Choosing N-representability conditions beyond P, Q and G: 10 electrons in 8 orbitals of the anion NO[O-] with its O2–O3 bond stretched to 1.65 Å

The anion H₂NO₂⁻ (SMILES NO[O-], with its heavy atoms numbered from the left), with its O2–O3 bond stretched from 1.42 to 1.65 Å. Its heavy atoms lie in the xy plane. Bond lengths in Å: N–O2 1.43; N–H4 1.03. We keep 10 electrons in 8 localized RHF/def2-SVP orbitals, and freeze the other 16. Filled in the mean field: 1 = σ(N–O2), 2 = σ(O2–O3), 3 = σ(N–H4), 4 = pz(O2), 5 = p(O3). Empty: 6 = σ*(N–O2), 7 = σ*(O2–O3), 8 = σ*(N–H4).

H = Σ h_pq E_pq + ½ Σ (pq|rs)(E_pq E_rs − δ_qr E_ps), where E_pq = a_p†a_q + b_p†b_q, and a and b annihilate up and down electrons. Our bounds are for this finite model, defined by these rounded integrals, with h_pq = h_qp, (pq|rs) = (qp|rs) = (rs|pq) and all others zero. Repulsion integrals under 15 were replaced by their mean field. All energies are in millihartree.
h11 = −4869, h22 = −4745, h33 = −3806, h44 = −4510, h55 = −3361, h66 = −4041, h77 = −3804, h88 = −2768, h12 = −252, h13 = −180, h14 = 30, h15 = 31, h16 = 466, h17 = 3, h18 = −48, h23 = −38, h25 = 10, h26 = 76, h27 = −488, h34 = 55, h35 = 7, h36 = −170, h38 = −388, h48 = −48, h56 = −4, h58 = 18, h67 = 31, h68 = −11, h78 = −18
(11|11) = 754, (11|22) = 501, (11|33) = 451, (11|44) = 583, (11|55) = 264, (11|66) = 702, (11|77) = 386, (11|88) = 433, (22|22) = 718, (22|33) = 277, (22|44) = 613, (22|55) = 450, (22|66) = 505, (22|77) = 599, (22|88) = 268, (33|33) = 769, (33|44) = 298, (33|55) = 208, (33|66) = 463, (33|77) = 239, (33|88) = 674, (44|44) = 781, (44|55) = 293, (44|66) = 589, (44|77) = 461, (44|88) = 290, (55|55) = 759, (55|66) = 260, (55|77) = 612, (55|88) = 204, (66|66) = 708, (66|77) = 390, (66|88) = 448, (77|77) = 682, (77|88) = 233, (88|88) = 651
(12|12) = 29, (13|13) = 19, (14|14) = 35, (16|16) = 205, (17|17) = 17, (18|18) = 16, (24|24) = 44, (26|26) = 25, (27|27) = 189, (36|36) = 24, (38|38) = 168, (46|46) = 29, (47|47) = 17, (57|57) = 31, (67|67) = 15, (68|68) = 21
(11|12) = 48, (11|13) = 31, (11|16) = −25, (11|17) = −27, (11|26) = −28, (11|27) = 134, (11|36) = 36, (11|38) = 105, (11|56) = 19, (22|12) = 19, (22|16) = −144, (22|17) = 15, (22|26) = −20, (22|27) = 105, (22|36) = 23, (22|38) = 27, (22|48) = 25, (33|12) = 25, (33|13) = 18, (33|14) = −15, (33|16) = 119, (33|17) = −15, (33|18) = 24, (33|27) = 35, (33|38) = 50, (33|48) = −17, (33|67) = −17, (44|12) = 23, (44|16) = −177, (44|17) = −21, (44|27) = 185, (44|36) = 26, (44|38) = 37, (44|48) = 33, (44|67) = 21, (55|12) = −19, (55|16) = −34, (55|17) = 45, (55|27) = −159, (55|56) = −34, (55|58) = −18, (66|12) = 36, (66|13) = 22, (66|16) = −27, (66|17) = −29, (66|26) = −21, (66|27) = 144, (66|36) = 27, (66|38) = 118, (66|56) = 20, (77|16) = −94, (77|17) = 34, (77|27) = −64, (77|36) = 16, (77|38) = 18, (77|48) = 17, (77|56) = −18, (88|12) = 21, (88|16) = 113, (88|17) = −15, (88|18) = 16, (88|27) = 33, (88|38) = 25, (88|48) = −18, (88|67) = −15
(12|26) = −24, (12|27) = 24, (12|67) = −16, (13|36) = 20, (13|68) = 15, (14|24) = 15, (14|46) = −28, (16|27) = −68, (16|38) = 55, (16|48) = −19, (16|67) = −19, (17|27) = −28, (18|68) = 17, (24|47) = 26, (25|57) = −19, (26|67) = 16, (27|56) = 17, (36|68) = 19

How cheaply can we bound the energy E of the lowest singlet to within 0.2? The variational 2-RDM (two-electron reduced density matrix) lower bound, or bootstrap, is a semidefinite program. Its unknowns are the one- and two-body moments (expectation values), and it minimizes ⟨H⟩ under conditions that the true state meets. The moments that it finds, the minimizer, need not be those of any state. They can be taken real, and averaged over spin rotations. We start with the sum rules ⟨N⟩ = 10, ⟨E_pq N⟩ = 10⟨E_pq⟩ and ⟨S²⟩ = 0, and with ⟨O†O⟩ ≥ 0 for every O that removes two electrons (the P condition), adds two (Q) or moves one (G). At each step we try further conditions, going on to larger ones, up to a limit, if none gains much. We shortlist them by their results, and from that list keep the cheapest that meets the target, or else the cheapest that gains at least two thirds as much as the best.

For orbital 1, say, α1 = a1†a1, β1 = b1†b1, α1′ = 1 − α1, n1 = E11, m1 = 2 − n1, S1 is its spin, and z1, s1 and d1 project on zero, single and double occupation. A configuration lists the number of electrons in each orbital. The upper bound comes from a trial state, here the lowest singlet eigenvector, at −23390.614. Its main configurations, with their weights rounded down, are 22222000 94.0%, 20222020 2.1%, 02222200 1.2%, 22022002 0.78%, 11222110 0.35%, 22220020 0.35%. Numbers are computed in floating point unless they are called proved. Proved bounds are rounded outwards. Unproved energies and gains can be off by 1 in their last digit, as we round them so that they add up. Working uses the printed numbers, an expectation value given without working uses the unrounded moments, and a 0 may be a small number rounded.

Step 1. P, Q and G give −23396.750, which leaves a gap of 6.136. We show a few of the moments, rounded, in units of 10⁻⁴. We mostly pick ones that differ a lot from the trial state's, or that a test below depends on.
moment | meaning | trial state | minimizer
d6 | σ*(N–O2) doubly occupied | 136 | 164
m5 | holes in p(O3) | 94 | 264
z2 | σ(O2–O3) empty | 226 | 241
n6n7 | electrons in σ*(N–O2) times electrons in σ*(O2–O3) | 72 | 457
S2·S6 | spin correlation of σ(O2–O3) and σ*(N–O2) | 3 | 41
E72 | an electron from σ(O2–O3) to σ*(O2–O3) | −598 | −561
E61E72 | electrons from σ(N–O2) to σ*(N–O2) and from σ(O2–O3) to σ*(O2–O3) | 1179 | 1323
Against the trial state, the minimizer changes the terms of H that move no electrons by +9.80. Among the others, it saves most on moving an electron from σ(O2–O3) to σ*(O2–O3) (−2.46), then two electrons from σ(N–O2) and σ(O2–O3) to σ*(N–O2) and σ*(O2–O3) (−1.96), then two electrons from σ(O2–O3) and p(O3) to σ*(N–O2) and σ*(O2–O3) (−1.59).
With K = n6 + n7 + n8 electrons excited, ⟨K(K − 1)⟩/⟨K⟩ would be 1 for double excitations alone. It is 1.04 in the trial state and 1.97 in the minimizer, whose excitations come in larger bunches.

To find the numbered tests, we scan thousands of simple inequalities at the minimizer, and pick a few that it breaks, favouring short ones with a large estimated gain. For contrast, we sometimes add one that it meets.

(1) W = 3 S2·S7 − 5 S2·S6 vanishes unless σ(O2–O3) has an unpaired electron. If only orbital 7 has one too, W ≥ −9/4, and if only 6 has, W ≥ −5/4. If both have, W is −½ in the quartet and −3 or 4 in the doublets. So W ≥ −3 s2.
⟨3 s2 + 3 S2·S7 − 5 S2·S6⟩ = 3(117) + 3(−73) − 5(41) = −73, which is impossible. The trial state gives 99.

(2) The spin of σ(O2–O3) can couple to σ*(N–O2) only while that holds one electron, and S2·S6 is −¾ in a singlet and ¼ in a triplet. So S2·S6 ≤ ¼ s6.
⟨¼ s6 − S2·S6⟩ = ¼(117) − 41 = −11.75, which is impossible. The trial state gives 16.6. Mixing in 11.75/28.35 ≈ 41% of the trial state would repair it, so alone it can close at most that much of the gap.

Erdahl's T1 condition is ⟨O†O + OO†⟩ ≥ 0 for any sum O of products of three annihilators. The three-body terms cancel. T2 is like T1, but for products of a creator followed by two annihilators. T2′ extends T2 by letting each of its two squares add its own single annihilators, on any of the same orbitals, to O. Braces limit O to some orbitals. Three sets in braces give the orbitals for each of O's three factors. Doublet or quartet limits O to that spin. We can ask that a few orbitals have a positive reduced density matrix, with only the electron numbers and spins that the other orbitals can complete. Its higher moments are new unknowns, shared with any other condition on those orbitals.
A condition's cost is its number of Lagrange multipliers: one for an equation or inequality, and r(r + 1)/2 for each spin block with r rows, which makes 6304 for P, Q and G. Its least eigenvalue is that of its matrix at the current minimizer, in the moments' units, with a row for each distinct product of operators. Its gain is the rise in the bound when we add it and solve again. A density matrix has a row for each allowed state. Higher moments are chosen to make the least eigenvalue as large as possible, even where kept conditions share them.
To search for good orbitals for a type of condition, we estimate the gains of many choices, solve with up to three of the most promising, and list the best. Other candidates may just take the orbitals of a numbered test. In all we solve with 13 conditions, and list 8.
condition | cost | least eigenvalue | gain
(2) alone | 1 | – | 0.034
T2′ on {2,6} | 81 | −28 | 0.052
density matrix of {2,6,7} | 105 | −3.8 | 0.673
density matrix of {2,5,7} | 105 | −2.3 | 0.512
doublet T1 on {2,6}{6,7}{1,2,7} | 120 | −52 | 0.414
quartet T2 on {2,7}†{1,5,6,7}{2,5,6,7} | 210 | −51 | 1.090
quartet T2 on {1,2,5,7} | 300 | −46 | 1.037
(1) for every choice of orbitals | 336 | – | 0.066
We keep quartet T2 on {2,7}†{1,5,6,7}{2,5,6,7}, and the gap falls to 5.046.

Step 2.
moment | meaning | trial state | minimizer
m1m3 | holes in σ(N–O2) times holes in σ(N–H4) | 28 | 133
m3n7 | holes in σ(N–H4) times electrons in σ*(O2–O3) | 13 | 236
m5n8 | holes in p(O3) times electrons in σ*(N–H4) | 2 | 136
n7n8 | electrons in σ*(O2–O3) times electrons in σ*(N–H4) | 13 | 250
E72 | an electron from σ(O2–O3) to σ*(O2–O3) | −598 | −607
⟨K(K − 1)⟩/⟨K⟩ is 1.81, against 1.04 in the trial state.

(3) This tests the amplitude for moving two electrons from σ(N–O2) and σ*(N–O2) to σ(N–H4) and σ*(N–H4) with the T2 operators u = E18a3, v = E86a8 and w = n8a6, writing (u,v) for ⟨u†v + vu†⟩.
(u,u) = ⟨m3 − ½ m1m3 + ½ m1n8 − ½ m3n8 − 2 S1·S8⟩ = 206 − ½(133) + ½(138) − ½(385) − 2(11) = −6, which is already impossible
(v,v) = ⟨n8 − d8 − 2 S6·S8⟩ = 217 − 91 − 2(3) = 120
(w,w) = ⟨n8 + 2 d8⟩ = 217 + 2(91) = 399
(u,v) = ⟨−½ E31E86⟩ = −½(−37) = 18.5
(u,w) = ⟨−½ E81E36⟩ = −½(−29) = 14.5
(v,w) = ⟨−½ n8 − d8⟩ = −½(217) − 91 = −199.5
For O = 5u − 4v − 2w, (O,O) = 25(−6) + 16(120) + 4(399) − 40(18.5) − 20(14.5) + 16(−199.5) = −856, which is impossible. The trial state gives 498. So alone it can close at most 856/1354 ≈ 63% of the gap.

(4) An odd number of electrons in σ(N–H4), p(O3) and σ*(N–H4) leaves a net spin. With Y = m3 + m5 − n8 − 1 and T = S3 + S5 + S8, Y + 2Tz is odd, so its square is at least 1, and averaging over rotations gives 3Y² + 4T² ≥ 3.
⟨Y²⟩ = ⟨1 − m3 − m5 + 3 n8 + 2 z3 + 2 z5 + 2 d8 + 2 m3m5 − 2 m3n8 − 2 m5n8⟩ = 10000 − 206 − 197 + 3(217) + 2(93) + 2(53) + 2(91) + 2(98) − 2(385) − 2(136) = 9876
⟨T²⟩ = ⟨¾ s3 + ¾ s5 + ¾ s8 + 2 S3·S5 + 2 S3·S8 + 2 S5·S8⟩ = ¾(20) + ¾(91) + ¾(35) + 2(6) + 2(−15) + 2(−16) = 59.5
⟨3Y² + 4T² − 3⟩ = 3(9876) + 4(59.5) − 30000 = −134, which is impossible. The trial state gives 98.

We solve with 23 conditions, and list 12. From a long list like this one we also drop some at random, but never the best of all.
condition | cost | least eigenvalue | gain
(3) alone | 1 | – | 0.064
T2 on {1,8}†{8}{3,6} | 46 | −13 | 0.088
(4) for every choice of orbitals | 56 | – | 0.031
density matrix of {3,5,8} | 105 | −0.97 | 0.040
quartet T2 on {3,4,6,8} | 300 | −13 | 0.298
quartet T2 on {1,2,5,7} | 300 | −9.1 | 0.104
doublet T1 on {1,3}{6,8}{2,3,4,6,8} | 465 | −20 | 0.411
T1 on {3,6}{1,3,8}{1,5,6,8} | 480 | −21 | 0.452
quartet T2 on {1,2,6,7}†{1,5,6,7}{2,5,6,7} | 820 | −29 | 0.643
T1 on {1,3,4,6,8} | 875 | −22 | 0.658
density matrix of {1,3,6,8} | 902 | −0.90 | 0.883
T1 on {3,8}{1,3,4,6}{1,3,5,6,8} | 1171 | −23 | 0.755
The last addition has cut the gain of quartet T2 on {1,2,5,7} from 1.037 to 0.104. We keep quartet T2 on {1,2,6,7}†{1,5,6,7}{2,5,6,7}, and the gap falls to 4.403.

Step 3.
moment | meaning | trial state | minimizer
m3n7 | holes in σ(N–H4) times electrons in σ*(O2–O3) | 13 | 238
m3n8 | holes in σ(N–H4) times electrons in σ*(N–H4) | 352 | 383
n7n8 | electrons in σ*(O2–O3) times electrons in σ*(N–H4) | 13 | 252
E86² | a pair from σ*(N–O2) to σ*(N–H4) | 34 | 86
E61E72 | electrons from σ(N–O2) to σ*(N–O2) and from σ(O2–O3) to σ*(O2–O3) | 1179 | 1302
⟨K(K − 1)⟩/⟨K⟩ is 1.75, against 1.04 in the trial state.

(5) This tests the amplitude for moving a pair from σ*(N–O2) to σ*(N–H4) with the T1 operators u = a3a8b8 and v = a3a6b6.
(u,u) = ⟨α3α8β8 + α3′α8′β8′⟩ = ⟨½ m3 + d8 − ½ m3n8⟩ = ½(206) + 92 − ½(383) = 3.5
(v,v) = ⟨α3α6β6 + α3′α6′β6′⟩ = ⟨½ m3 + d6 − ½ m3n6⟩ = ½(206) + 155 − ½(194) = 161
(u,v) = ⟨a8†b8†b6a6⟩ = ⟨½ E86²⟩ = ½(86) = 43
For O = 5u − v, (O,O) = 25(3.5) + 161 − 10(43) = −181.5, which is impossible. The trial state gives 125.

The stability condition is ⟨[O†, [H, O]]⟩ ≥ 0 for every combination O of the E_pq, which keeps N and S and so can't lower the energy.
We solve with 28 conditions, and list 12.
condition | cost | least eigenvalue | gain
density matrix of {3,6,8} | 105 | −1.6 | 0.414
quartet T2 on {3,4,6,8}†{1,3,6,8}{3,4,6,8} | 820 | −18 | 0.627
density matrix of {1,3,6,8} | 902 | −1.0 | 0.861
doublet T1 on {3,8}{1,4,5,6,8}{3,4,5,6,8} | 1176 | −22 | 0.679
T2 on {1,3,4,8}†{3,4}{4,6,8} | 1200 | −18 | 0.472
density matrices of {1,3,4,8} and {1,3,6,8} | 1804 | −1.2 | 1.246
stability condition | 2080 | – | 0.000
doublet T1 on {3,6,8}{3,4,6,8}{1,2,4,5,6,8} | 2145 | −24 | 0.734
quartet T2 on {1,3,4,5,6,8}†{3,8}{1,2,4,6,7,8} | 2211 | −22 | 0.806
T1 on {1,2,3,4,6,8} | 2695 | −25 | 0.944
T2 on {1,3,4,6,8}†{3,6,8}{1,3,4,6,8} | 6600 | −37 | 0.966
T1 on {1,3,4,5,6,7,8} | 6958 | −29 | 1.154
We keep the density matrix of {1,3,6,8}, and the gap falls to 3.542.

Step 4.
moment | meaning | trial state | minimizer
m2m3 | holes in σ(O2–O3) times holes in σ(N–H4) | 11 | 101
m3n7 | holes in σ(N–H4) times electrons in σ*(O2–O3) | 13 | 182
m5n8 | holes in p(O3) times electrons in σ*(N–H4) | 2 | 94
n7n8 | electrons in σ*(O2–O3) times electrons in σ*(N–H4) | 13 | 205
E61E72 | electrons from σ(N–O2) to σ*(N–O2) and from σ(O2–O3) to σ*(O2–O3) | 1179 | 1285
Against the trial state, the minimizer changes the terms of H that move no electrons by +6.63. Among the others, it saves most on moving two electrons from σ(N–O2) and σ(O2–O3) to σ*(N–O2) and σ*(O2–O3) (−1.44), then an electron from σ(O2–O3) to σ*(O2–O3) (−1.35), then two electrons from σ(O2–O3) and p(O3) to σ*(N–O2) and σ*(O2–O3) (−0.88).
⟨K(K − 1)⟩/⟨K⟩ is 1.47, against 1.04 in the trial state.

(6) This tests the spins and occupations of σ(O2–O3), σ(N–H4) and σ*(N–H4) with the T2 operators u = E23a8 and v = E28a3.
(u,u) = ⟨m3 − ½ m2m3 + ½ m2n8 − ½ m3n8 − 2 S2·S3⟩ = 202 − ½(101) + ½(70) − ½(366) − 2(2) = −0.5, which is already impossible
(v,v) = ⟨m3 − ½ m2m3 + ½ m2n8 − ½ m3n8 − 2 S2·S8⟩ = 202 − ½(101) + ½(70) − ½(366) − 2(2) = −0.5, which is already impossible
(u,v) = ⟨−½ m3 + ¼ m2m3 − ¼ m2n8 + ¼ m3n8 + S2·S3 + S2·S8 − S3·S8⟩ = −½(202) + ¼(101) − ¼(70) + ¼(366) + 2 + 2 − (−16) = 18.25
For O = u − v, (O,O) = −0.5 + (−0.5) − 2(18.25) = −37.5, which is impossible. The trial state gives 12.9.

(7) This tests the spins and occupations of σ(N–H4), p(O3) and σ*(N–H4) with the T1 operators u = a3a5b8 and v = b3a5a8.
(u,u) = ⟨α3α5β8 + α3′α5′β8′⟩ = ⟨½ n8 + ¼ m3m5 − ¼ m3n8 − ¼ m5n8 + ⅓ S3·S5 − ⅓ S3·S8 − ⅓ S5·S8⟩ = ½(210) + ¼(34) − ¼(366) − ¼(94) + ⅓(−2) − ⅓(−16) − ⅓(2) = 2.5
(v,v) = ⟨β3α5α8 + β3′α5′α8′⟩ = ⟨½ n8 + ¼ m3m5 − ¼ m3n8 − ¼ m5n8 − ⅓ S3·S5 − ⅓ S3·S8 + ⅓ S5·S8⟩ = ½(210) + ¼(34) − ¼(366) − ¼(94) − ⅓(−2) − ⅓(−16) + ⅓(2) ≈ 5.2
(u,v) = ⟨−a3†b8†b3a8⟩ = ⟨⅔ S3·S8⟩ = ⅔(−16) ≈ −10.7
For O = u + v, (O,O) = 2.5 + 5.2 + 2(−10.7) = −13.7, which is impossible. The trial state gives 8.1.

A triangle inequality says that the probabilities of an occupation pattern on three spin orbitals and of its opposite have a nonnegative sum.
We solve with 17 conditions, and list 12.
condition | cost | least eigenvalue | gain
(6) with any coefficients | 3 | −20 | 0.029
density matrix of {2,3,8} | 105 | −0.51 | 0.038
(7) for every choice of orbitals | 168 | – | 0.086
density matrix of {2,3,4,8} | 902 | −0.50 | 0.430
all triangle inequalities | 1120 | −7.3 | 0.106
quartet T2 on {3,4,5,6,8}†{1,6,8}{2,3,4,6,8} | 1830 | −16 | 0.365
stability condition | 2080 | – | 0.000
T2′ on {2,3,4,8} | 2928 | −14 | 0.288
quartet T2 on {1,2,3,4,6,8} | 4095 | −12 | 0.384
T2′ on {1,2,5,6,7} | 10455 | −31 | 1.233
all of T1 | 15792 | −29 | 1.151
T2′ on {1,2,3,4,5,6}†{3,6,7}{1,4,6,7,8} | 17506 | −20 | 0.792
We keep T2′ on {1,2,5,6,7}, and the gap falls to 2.309.

Step 5.
moment | meaning | trial state | minimizer
m3n7 | holes in σ(N–H4) times electrons in σ*(O2–O3) | 13 | 137
m3n8 | holes in σ(N–H4) times electrons in σ*(N–H4) | 352 | 365
n7n8 | electrons in σ*(O2–O3) times electrons in σ*(N–H4) | 13 | 169
E61E72 | electrons from σ(N–O2) to σ*(N–O2) and from σ(O2–O3) to σ*(O2–O3) | 1179 | 1245
E61E84 | electrons from σ(N–O2) to σ*(N–O2) and from pz(O2) to σ*(N–H4) | 403 | 610
⟨K(K − 1)⟩/⟨K⟩ is 1.34, against 1.04 in the trial state.

(8) An orbital that is empty or doubly occupied acts as a spin ½ (Anderson's pseudospin), which adding a pair flips. W = ¼[(n4 − 1)(n5 − 1) + (E45² + E54²)] is a product of the pseudospins of pz(O2) and p(O3). It is ¼ or −¾ if neither is singly occupied, and otherwise 0. So W ≤ ¼(1 − s5).
⟨¼(1 − s5) − W⟩ = ⟨¼ m4 + ½ z5 − ¼ m4m5 − ½ E54²⟩ = ¼(41) + ½(46) − ¼(33) − ½(31) = 9.5, so it holds. The trial state gives 17.

(9) An odd number of electrons in σ(N–H4), σ*(O2–O3) and σ*(N–H4) leaves a net spin. With Y = m3 + n7 − n8 − 1 and T = S3 + S7 + S8, Y + 2Tz is odd, so 3Y² + 4T² ≥ 3.
⟨Y²⟩ = ⟨1 − m3 − n7 + 3 n8 + 2 z3 + 2 d7 + 2 d8 + 2 m3n7 − 2 m3n8 − 2 n7n8⟩ = 10000 − 201 − 681 + 3(205) + 2(87) + 2(295) + 2(88) + 2(137) − 2(365) − 2(169) = 9879
⟨T²⟩ = ⟨¾ s3 + ¾ s7 + ¾ s8 + 2 S3·S7 + 2 S3·S8 + 2 S7·S8⟩ = ¾(28) + ¾(91) + ¾(29) + 2(−8) + 2(−17) + 2(4) = 69
⟨3Y² + 4T² − 3⟩ = 3(9879) + 4(69) − 30000 = −87, which is impossible. The trial state gives 100. So alone it can close at most 87/187 ≈ 47% of the gap.

We solve with 10 conditions, and list 9.
condition | cost | least eigenvalue | gain
(9) alone | 1 | – | 0.019
density matrix of {3,7,8} | 105 | −1.1 | 0.063
density matrix of {1,3,4,8} | 902 | −0.43 | 0.376
T1 on {3,5}{3,6,7,8}{1,2,3,4,6} | 2551 | −8.2 | 0.121
T2 on {3,4,5,7,8}†{3,4}{1,3,5,6,8} | 5595 | −14 | 0.294
quartet T2 on {1,2,3,4,5,6,7,8}†{1,4,5,6,7,8}{3,4,5,6,7,8} | 14196 | −15 | 0.651
all of T1 | 15792 | −18 | 0.704
quartet T2 | 25200 | −18 | 0.867
T2′ on {2,3,4,5,7,8}†{3,4,5,7,8}{2,3,5,6,7,8} | 46041 | −33 | 0.629
We keep quartet T2 on {1,2,3,4,5,6,7,8}†{1,4,5,6,7,8}{3,4,5,6,7,8}, and the gap falls to 1.658.

Step 6.
moment | meaning | trial state | minimizer
m2n8 | holes in σ(O2–O3) times electrons in σ*(N–H4) | 11 | 68
m3n7 | holes in σ(N–H4) times electrons in σ*(O2–O3) | 13 | 129
n7n8 | electrons in σ*(O2–O3) times electrons in σ*(N–H4) | 13 | 139
E61² | a pair from σ(N–O2) to σ*(N–O2) | −2217 | −2245
E61E72 | electrons from σ(N–O2) to σ*(N–O2) and from σ(O2–O3) to σ*(O2–O3) | 1179 | 1243
⟨K(K − 1)⟩/⟨K⟩ is 1.31, against 1.04 in the trial state.

condition | cost | least eigenvalue | gain
quartet T2 | 25200 | −4.5 | 0.216
T2 on {1,2,3,5,6,7,8}†{2,3,6,7}{1,2,3,5,6,7,8} | 47341 | −9.7 | 0.201
We keep quartet T2, and the gap falls to 1.442.

In one more step we solve with 3 conditions, but the one that we would keep narrows the gap by only 9%. We stop without it.

These six additions cost 51783, and fall short of the target. Leaving out each addition in turn would lose 0.000, 0.000, 0.180, 0.822, 0.000 and 0.216. For comparison, P, Q and G would leave 3.105 with all of T1 at a cost of 15792, or 0.203 with all of T2′ at a cost of 164856.

For the conditions that we kept, the Lagrange multipliers write H as a constant plus terms with nonnegative expectation values (a sum-of-squares certificate, too long to print). Rounding them and the trial state, checking in exact arithmetic and rounding the result outwards proves −23392.057 ≤ E ≤ −23390.614.
Evaluating the certificate in the trial state shows where the remaining gap is, rounded so as to add up: 0.051 in P, 0.163 in Q, 0.652 in G, 0.065 in the density matrix of {1,3,6,8}, 0.203 in T2′ on {1,2,5,6,7} and 0.308 in quartet T2. The other conditions have under 0.001 each.